⁷⁴Kr in Elliott's model with Majorana exchange, spin–orbit coupling and pairing: Casimir bounds

⁷⁴Kr is modelled as 16 protons and 18 neutrons in the pf shell, a finite basis of ten oscillator orbitals, outside ⁴⁰Ca. In MeV,
H = −0.02 Q·Q − 0.5 M − Σl·s − 0.4 P,
where Q = Σ √(16π/5) r²Y₂ is Elliott's quadrupole operator within the shell (oscillator length 1), M sums the exchange of positions over all pairs, Σl·s is the spin–orbit coupling, and P is isovector pairing, which has the eigenvalue 10 on one fully coherent L = S = 0 pair. Bound the ground-state energy E.

Bounds are rounded outwards (lower ones down, upper ones up). Gaps come from the printed numbers.

E is at least the sum of the terms' separate minima, which group theory bounds. Q·Q = 4C − 3L(L + 1) ≤ 4C, with the SU(3) Casimir C = λ² + μ² + λμ + 3λ + 3μ. The orbital symmetry is a Young diagram of 34 boxes, with at most four columns (for the four spin–isospin states), the first two holding at least 18. Its greatest C comes from giving its rows to orbitals (n_z, n_x, n_y) in an extreme order, with λ = Σ(n_z − n_x) and μ = Σ(n_x − n_y). For [4 4 4 4 4 4 4 4 2],
4·(3,0,0) + 4·(2,1,0) + 4·(2,0,1) + 4·(1,2,0) + 4·(1,1,1) + 4·(1,0,2) + 4·(0,3,0) + 4·(0,2,1) + 2·(0,1,2) = (40, 38, 24), so (λ, μ) = (2, 14) and C = 276.
M is fixed by the diagram, as pairs in a row minus pairs in a column: 49 − 128 = −79.
The best eight of the nine diagrams are:
diagram | quanta | (λ, μ) | C | M | −0.08 C − 0.5 M
[4 4 4 4 4 4 4 4 2] | (40, 38, 24) | (2, 14) | 276 | −79 | 17.42
[4 4 4 4 4 4 4 3 3] | 4·(3,0,0) + 4·(2,1,0) + 4·(1,2,0) + 4·(2,0,1) + 4·(0,3,0) + 4·(1,1,1) + 4·(0,2,1) + 3·(1,0,2) + 3·(0,1,2) = (39, 39, 24) | (0, 15) | 270 | −81 | 18.9
[4 4 4 4 4 4 4 4 1 1] | 4·(3,0,0) + 4·(2,1,0) + 4·(2,0,1) + 4·(1,2,0) + 4·(1,1,1) + 4·(1,0,2) + 4·(0,3,0) + 4·(0,2,1) + (0,1,2) + (0,0,3) = (40, 37, 25) | (3, 12) | 234 | −81 | 21.78
[4 4 4 4 4 4 4 3 2 1] | 4·(3,0,0) + 4·(2,1,0) + 4·(1,2,0) + 4·(2,0,1) + 4·(0,3,0) + 4·(1,1,1) + 4·(0,2,1) + 3·(1,0,2) + 2·(0,1,2) + (0,0,3) = (39, 38, 25) | (1, 13) | 225 | −84 | 24
[4 4 4 4 4 4 3 3 3 1] | 4·(3,0,0) + 4·(2,1,0) + 4·(2,0,1) + 4·(1,2,0) + 4·(1,1,1) + 4·(0,3,0) + 3·(1,0,2) + 3·(0,2,1) + 3·(0,1,2) + (0,0,3) = (39, 37, 26) | (2, 11) | 186 | −87 | 28.62
[4 4 4 4 4 4 4 2 2 2] | 4·(3,0,0) + 4·(2,1,0) + 4·(1,2,0) + 4·(2,0,1) + 4·(0,3,0) + 4·(1,1,1) + 4·(0,2,1) + 2·(1,0,2) + 2·(0,1,2) + 2·(0,0,3) = (38, 38, 26) | (0, 12) | 180 | −87 | 29.1
[4 4 4 4 4 4 3 3 2 2] | 4·(3,0,0) + 4·(2,1,0) + 4·(2,0,1) + 4·(1,2,0) + 4·(1,1,1) + 4·(0,3,0) + 3·(1,0,2) + 3·(0,2,1) + 2·(0,1,2) + 2·(0,0,3) = (39, 36, 27) | (3, 9) | 153 | −89 | 32.26
[4 4 4 4 4 3 3 3 3 2] | 4·(3,0,0) + 4·(2,1,0) + 4·(1,2,0) + 4·(2,0,1) + 4·(0,3,0) + 3·(1,1,1) + 3·(0,2,1) + 3·(1,0,2) + 3·(0,1,2) + 2·(0,0,3) = (38, 36, 28) | (2, 8) | 114 | −93 | 37.38

Next, l·s is 3/2 in f7/2, 1/2 in p3/2, −1 in p1/2 and −2 in f5/2. Filling in that order with protons and with neutrons, Σl·s ≤ [8·(3/2) + 4·(1/2) + 2·(−1) + 2·(−2)] + [8·(3/2) + 4·(1/2) + 2·(−1) + 4·(−2)] = 12. The SO(5) quasi-spin Casimir gives P = (34 − v)(12 − v)/8 + [t(t + 1) − T(T + 1)]/2, when v nucleons of isospin t are unpaired. For T ≥ 1, its greatest values are 50 at (v, t, T) = (0, 0, 1), 45 at (0, 0, 3), 40 at (2, 1, 1), 38 at (2, 1, 2) and 37 at (2, 0, 2). Together, E ≥ 17.42 − 1·12 − 0.4·50 = −14.58 MeV.

The density-matrix conditions DQG (⟨O†O⟩ ≥ 0 for O quadratic in the nucleon operators) and T1, T2 (⟨O†O + OO†⟩ ≥ 0 for cubic O), averaged over isospin with ⟨T²⟩ ≥ 2, treat the terms together. The caps Q·Q ≤ 1104, M ≤ −79, Σl·s ≤ 12 and P ≤ 50 can be added to them. Gaps to the best upper bound are shares of the quadrupole energy's cap, 22.08 MeV, and the relaxations' means are uncertified.
method | bound | gap | ⟨Q·Q⟩ | ⟨M⟩ | ⟨Σl·s⟩ | ⟨P⟩ | time
separate minima | ≥ −14.58 | 99.8% | – | – | – | – | –
DQG | ≥ −5.13 | 57% | 1101.42 | −78.22 | 3.01 | 47.99 | 0.2 s
DQG, caps | ≥ −4.77 | 55% | 1061.34 | −79.00 | 4.27 | 46.92 | 0.2 s
DQG, T1, T2 | ≥ −0.88 | 38% | 1052.92 | −79.25 | 2.95 | 41.23 | 31 s
DQG, T1, T2, caps | ≥ −0.88 | 38% | 1052.92 | −79.25 | 2.95 | 41.23 | 30 s
Hartree–Fock | ≤ 7.45 | – | 947.03 | −80.05 | 3.64 | 25.00 | 0.4 s

The DQG optimum exceeds M's cap by 0.78. Adding one cap alone raises its bound to −4.77 for M, and the others change nothing to these digits. With T1 and T2, the caps add nothing to these digits. In the best trial state, the terms fall short of their caps by 0.02·(1104 − 947.03) ≈ 3.14 MeV (Q·Q), 0.5·(−79 − (−80.05)) ≈ 0.53 MeV (M), 1·(12 − 3.64) ≈ 8.36 MeV (Σl·s) and 0.4·(50 − 25.00) ≈ 10.00 MeV (P). In all, −0.88 ≤ E ≤ 7.45 MeV, with the lower bound from the row for DQG, T1 and T2, whose own certificate isn't printed.